A correlation in the repulsive lattice gas on the PtS net

The infinite PtS net has sites A, B, C and D in each cell (x,y,z). The bonds are A–B, A–B(−1,0,0), A–D(0,0,−1), A–D(−1,0,−1), B–C, B–C(0,−1,0), C–D, C–D(0,1,0) and their translates, where a bare letter means cell 0. Each site holds n = 0 or 1 particles. The Boltzmann weight has a factor (1/2)^(nᵢnⱼ) for each bond. Bound ⟨nᵢnⱼ⟩ on sites A and B(−1,0,0), averaged over the lattice's symmetries, in any periodic Gibbs state.

Bounds are rounded outwards (lower ones down, upper ones up), and the gaps between them come from the printed numbers.

Averaging over lattice symmetries keeps a state Gibbs. In a Gibbs state any finite set of free sites has Boltzmann probabilities given its boundary (the Dobrushin–Lanford–Ruelle equations), but the boundary's distribution is unknown. So any quantity's average lies between its least and greatest conditional mean, and terms that average to zero by symmetry may be added to it first. The tables give these conditional means, with one boundary state for each distinct row of means, and in each ⟨X⟩ is the wanted average.

Let site 0 = A be free, with the boundary 1 = B, 2 = B(−1,0,0), 3 = D(0,0,−1), 4 = D(−1,0,−1). Take X = (n₀n₁ + n₀n₂ + n₀n₃ + n₀n₄)/4.
boundary | odds 0:1 | X
0000 | 1:1 | 0
0001 | 2:1 | 1/12
0011 | 4:1 | 1/10
1111 | 16:1 | 1/17
X is least at 0000, so ⟨X⟩ ≥ 0. X is greatest at 0011, so ⟨X⟩ ≤ 1/10.

Let sites 0 = B(−1,0,0) and 1 = A be free, with the boundary 2 = A(−1,0,0), 3 = C(−1,0,0), 4 = C(−1,−1,0), 5 = B, 6 = D(0,0,−1), 7 = D(−1,0,−1). Take X = n₀n₁, Y = (n₀n₂ + n₀n₃ + n₀n₄ + n₁n₅ + n₁n₆ + n₁n₇ + n₂n₇)/7 and V = n₂n₇. By symmetry ⟨X⟩ = ⟨Y⟩ and ⟨X⟩ = ⟨V⟩.
boundary | odds 00:01:10:11 | X | Y | V | X − (15/17)(X − Y) + (1/6)(X − V) | X − (7/13)(X − Y) + (1/13)(X − V)
000000 | 2:2:2:1 | 1/7 | 0 | 0 | 0.041 | 1/13
000001 | 4:2:4:1 | 1/11 | 3/77 | 0 | 0.060 | 0.070
000011 | 8:2:8:1 | 1/19 | 6/133 | 0 | 0.055 | 0.053
000111 | 16:2:16:1 | 1/35 | 9/245 | 0 | 0.0405 | 0.035
001001 | 8:4:4:1 | 1/17 | 10/119 | 0 | 0.091 | 1/13
001011 | 16:4:8:1 | 1/29 | 19/203 | 0 | 0.092 | 0.069
001111 | 32:4:16:1 | 1/53 | 32/371 | 0 | 0.081 | 0.057
011011 | 32:8:8:1 | 1/49 | 36/343 | 0 | 0.098 | 0.068
011111 | 64:8:16:1 | 1/89 | 61/623 | 0 | 0.090 | 0.059
100001 | 8:4:4:1 | 1/17 | 27/119 | 1 | 0.050 | 1/13
100011 | 16:4:8:1 | 1/29 | 48/203 | 1 | 0.052 | 0.069
100111 | 32:4:16:1 | 1/53 | 85/371 | 1 | 0.041 | 0.057
101011 | 32:8:8:1 | 1/49 | 85/343 | 1 | 0.058 | 0.068
101111 | 64:8:16:1 | 1/89 | 150/623 | 1 | 0.049 | 0.059
111111 | 128:16:16:1 | 1/161 | 0.233 | 1 | 0.041 | 0.052
X − (15/17)(X − Y) + (1/6)(X − V) is least at 000111, so ⟨X⟩ ≥ 0.0405. X − (7/13)(X − Y) + (1/13)(X − V) is greatest at 000000, 001001 and 100001, so ⟨X⟩ ≤ 1/13.

Let sites 0 = A, 1 = B and 2 = A(1,0,0) be free, with the boundary 3 = B(−1,0,0), 4 = D(0,0,−1), 5 = D(−1,0,−1), 6 = C, 7 = C(0,−1,0), 8 = B(1,0,0), 9 = D(1,0,−1). Take X = (n₀n₁ + n₁n₂)/2, Y = (n₀n₃ + n₀n₄ + n₀n₅ + n₁n₆ + n₁n₇ + n₂n₄ + n₂n₈ + n₂n₉)/8, V = (n₀ + n₂)/2 and W = (n₆ + n₇)/2. By symmetry ⟨X⟩ = ⟨Y⟩ and ⟨V⟩ = ⟨W⟩.
boundary | X | Y | V | W | X − (13/24)(X − Y) − (1/48)(V − W) | X − (24/77)(X − Y) − (1/44)(V − W)
0000000 | 3/25 | 0 | 11/25 | 0 | 11/240 | 0.073
0000001 | 4/39 | 11/312 | 14/39 | 0 | 0.059 | 21/286
0000011 | 6/67 | 11/268 | 20/67 | 0 | 0.057 | 0.068
0000100 | 3/41 | 9/328 | 19/41 | 1/2 | 0.049 | 0.060
0000101 | 4/63 | 17/252 | 8/21 | 1/2 | 0.068 | 0.067
0000111 | 6/107 | 65/856 | 34/107 | 1/2 | 0.071 | 0.066
0001100 | 3/73 | 9/292 | 35/73 | 1 | 0.046 | 0.050
0001101 | 4/111 | 65/888 | 44/111 | 1 | 0.069 | 0.061
0001111 | 6/187 | 31/374 | 62/187 | 1 | 0.074 | 0.063
0010001 | 5/61 | 17/244 | 17/61 | 0 | 0.070 | 0.072
0010011 | 1/15 | 3/40 | 23/105 | 0 | 0.067 | 0.064
0010101 | 5/97 | 83/776 | 29/97 | 1/2 | 0.086 | 0.073
0010111 | 7/165 | 19/165 | 13/55 | 1/2 | 0.087 | 0.071
0011101 | 5/169 | 3/26 | 53/169 | 1 | 0.090 | 0.072
0011111 | 7/285 | 1/8 | 71/285 | 1 | 0.095 | 0.073
0100011 | 11/193 | 13/193 | 35/193 | 0 | 0.059 | 0.056
0100111 | 11/301 | 0.108 | 59/301 | 1/2 | 0.082 | 0.066
0101111 | 1/47 | 0.1185 | 107/517 | 1 | 0.090 | 0.070
0110001 | 9/181 | 29/362 | 29/181 | 0 | 0.063 | 0.056
0110011 | 13/333 | 0.0724 | 41/333 | 0 | 0.055 | 0.047
0110101 | 9/281 | 0.123 | 49/281 | 1/2 | 0.088 | 0.068
0110111 | 13/513 | 0.116 | 23/171 | 1/2 | 0.082 | 0.062
0111101 | 9/481 | 7/52 | 89/481 | 1 | 0.098 | 0.073
0111111 | 13/873 | 0.128 | 125/873 | 1 | 0.094 | 0.070
1110011 | 17/613 | 0.065 | 53/613 | 0 | 0.046 | 0.037
1110111 | 17/937 | 0.110 | 89/937 | 1/2 | 0.076 | 0.056
1111111 | 17/1585 | 0.122 | 0.102 | 1 | 0.090 | 0.066
X − (13/24)(X − Y) − (1/48)(V − W) is least at 0000000, so ⟨X⟩ ≥ 11/240. X − (24/77)(X − Y) − (1/44)(V − W) is greatest at 0000001, so ⟨X⟩ ≤ 21/286.

Using every such identity gives a linear program for the boundary states' probabilities. Each row below adds one set of free sites, which replaces any that it contains. Gaps are relative to |⟨nᵢnⱼ⟩|, which is 0.0668 at the last row's midpoint.
region added | unknowns | ⟨nᵢnⱼ⟩ ≥ | ⟨nᵢnⱼ⟩ ≤ | gap | time
each single site | 13 | 0.020 | 0.087 | 100% | 0.01 s
B(−1,0,0), A | 48 | 0.059 | 0.075 | 24% | 0.01 s
A, B, A(1,0,0) | 60 | 0.061 | 0.073 | 18% | 0.02 s
D(−1,0,−1), B(−1,0,0), A | 108 | 0.0627 | 0.0722 | 14% | 0.04 s
D(0,0,−1), A, B, A(1,0,0) | 58 | 0.0627 | 0.0722 | 14% | 0.02 s
D(0,0,−1), B(−1,0,0), A, B, A(1,0,0) | 576 | 0.0650 | 0.0687 | 5.5% | 0.8 s
D(−1,0,−1), D(0,0,−1), B(−1,0,0), A, B, A(1,0,0) | 576 | 0.0650 | 0.0685 | 5.2% | 1 s
D(0,0,−1), D(1,0,−1), A, B, A(1,0,0), B(1,0,0), A(2,0,0) | 592 | 0.0651 | 0.0684 | 4.9% | 2 s

In row 5, the range is [0.0173, 0.1056] from one region and its own symmetries alone, [0.0604, 0.0780] with identities between single sites and [0.0627, 0.0722] with those between pairs. The largest shifts, in total variation, that each neighbour alone can cause in a site's distribution sum to as much as 4×1/6 ≈ 0.667, so Dobrushin's criterion proves the Gibbs state unique. With the weight (1/2)^(nᵢnⱼ) changed to w^(nᵢnⱼ), row 5 gives [0.0136, 0.0232] at w = 1/5, [0.0310, 0.0422] at w = 1/3, [0.1072, 0.1127] at w = 2/3 and [0.1543, 0.1567] at w = 4/5.